The low levels of HeH₁₀¹¹⁺ as a capped pentagonal prism

Nuclei 1–5 (charge 1) are at height z = 0.48, 0.68 from the z axis, at azimuths 0°, 72°, …, 288°; nuclei 6–10 (charge 1) are at height z = −0.48, 0.68 from the z axis, at azimuths 0°, 72°, …, 288°; nucleus 11 (charge 2) is at (0,0,1.44). They are held fixed. An electron in ℝ³, at distances r₁, …, r₁₁ from them, has H = −½Δ − 1/r₁ − … − 1/r₁₀ − 2/r₁₁ in atomic units. Which levels lie below −5.445, and in what order?

Bounds are rounded outwards (lower ones down, upper ones up). Gaps come from the printed bounds.

The point group C₅v makes the sites within {1–5} and {6–10} equivalent. Its 4 symmetry sectors are named here by a function that belongs to each, about the centroid, (s) being the invariant one and φ the azimuth; (x,y) and (xy) are 2-fold. The second level of (s) is called 2(s). One s orbital on each of the 11 sites spans 3×(s), 2×(x,y) and 2×(xy), and the 33 p orbitals span 5×(s), 7×(x,y), 6×(xy) and 2×(sin 5φ).

The table gives the distances Rᵢⱼ and, from their unrounded values, the potential of the other charges Zⱼ and ⟨H⟩ (rounded up) in each nucleus's own 1s orbital.
site | to 1–5 | to 6–10 | to 11 | Σ Zⱼ/Rᵢⱼ | 1s energy
1 | 0.799 (×2), 1.29 (×2) | 0.96, 1.25 (×2), 1.61 (×2) | 1.18 | 9.63 | −7.87
6 | 0.96, 1.25 (×2), 1.61 (×2) | 0.799 (×2), 1.29 (×2) | 2.04 | 8.91 | −7.46
11 | 1.18 (×5) | 2.04 (×5) | – | 6.70 | −8.57

By Birman–Schwinger, the levels below −(3.3)²/2 are as many as the eigenvalues above 3.3 of Σ ZᵢPᵢₙ/n, where Zᵢ is site i's charge and Pᵢₙ projects on its shell n of Sturmians (hydrogen orbitals with exponent 3.3) in the inner product of −½Δ + 5.445. Past shell N, replacing 1/n by 0 can only lower that count, and by 1/(N+1) only raise it. The larger count is finite once 12/(N+1) < 3.3, from N = 3 on. Interval arithmetic gives these numbers of levels in each sector, and of states in all:
N | (s) | (x,y) | (xy) | others | states | time
2 | ≥1 | ≥0 | ≥0 | ≥0 | ≥1 | 8 ms
3 | 2–9 | 1–6 | 0–4 | 0 | 4–29 | 20 ms
4 | 2–5 | 1–2 | 0–1 | 0 | 4–11 | 30 ms
6 | 4 | 2 | 1 | 0 | 10 | 90 ms
So exactly 10 states, not counting spin, lie below −5.445.

Moving the exponent from 3.3 until a count changes encloses each level E.
level | N=4 (0.2 s) | N=6 (0.3 s) | N=10 (2.4 s) | functions | last gap/(−E)
1(s) | [−11.06, −10.44] | [−10.995, −10.946] | [−10.9822, −10.9721] | 510 | 0.09%
2(s) | [−9.45, −7.77] | [−9.14, −8.95] | [−9.087, −9.053] | 510 | 0.4%
3(s) | [−8.06, −5.31] | [−7.45, −6.97] | [−7.320, −7.248] | 510 | 1%
4(s) | [−6.19, −4.73] | [−6.04, −5.91] | [−6.0224, −6.0156] | 510 | 0.1%
1(x,y) | [−8.64, −7.52] | [−8.523, −8.430] | [−8.506, −8.493] | 847 | 0.2%
2(x,y) | [−6.85, −4.65] | [−6.54, −6.28] | [−6.501, −6.482] | 847 | 0.3%
1(xy) | [−6.29, −4.41] | [−6.05, −5.86] | [−6.015, −6.001] | 843 | 0.2%
Of 14 pairs of levels in different sectors, these columns order 7, 13 and 14. N = 10 proves 1(s) < 2(s) < 1(x,y) < 3(s) < 2(x,y) < 4(s) < 1(xy).

The first excitation, to 2(s), costs between 1.88 and 1.93.

With all lengths times 2, N = 10 gives 1(s) in [−6.039, −6.015], 2(s) in [−5.58, −5.40], 1(x,y) in [−5.230, −5.207], 3(s) in [−5.15, −4.97], 2(x,y) in [−4.552, −4.510], 4(s) in [−4.098, −4.070] and 1(xy) in [−4.308, −4.272]. So on the way 4(s) crosses 1(xy).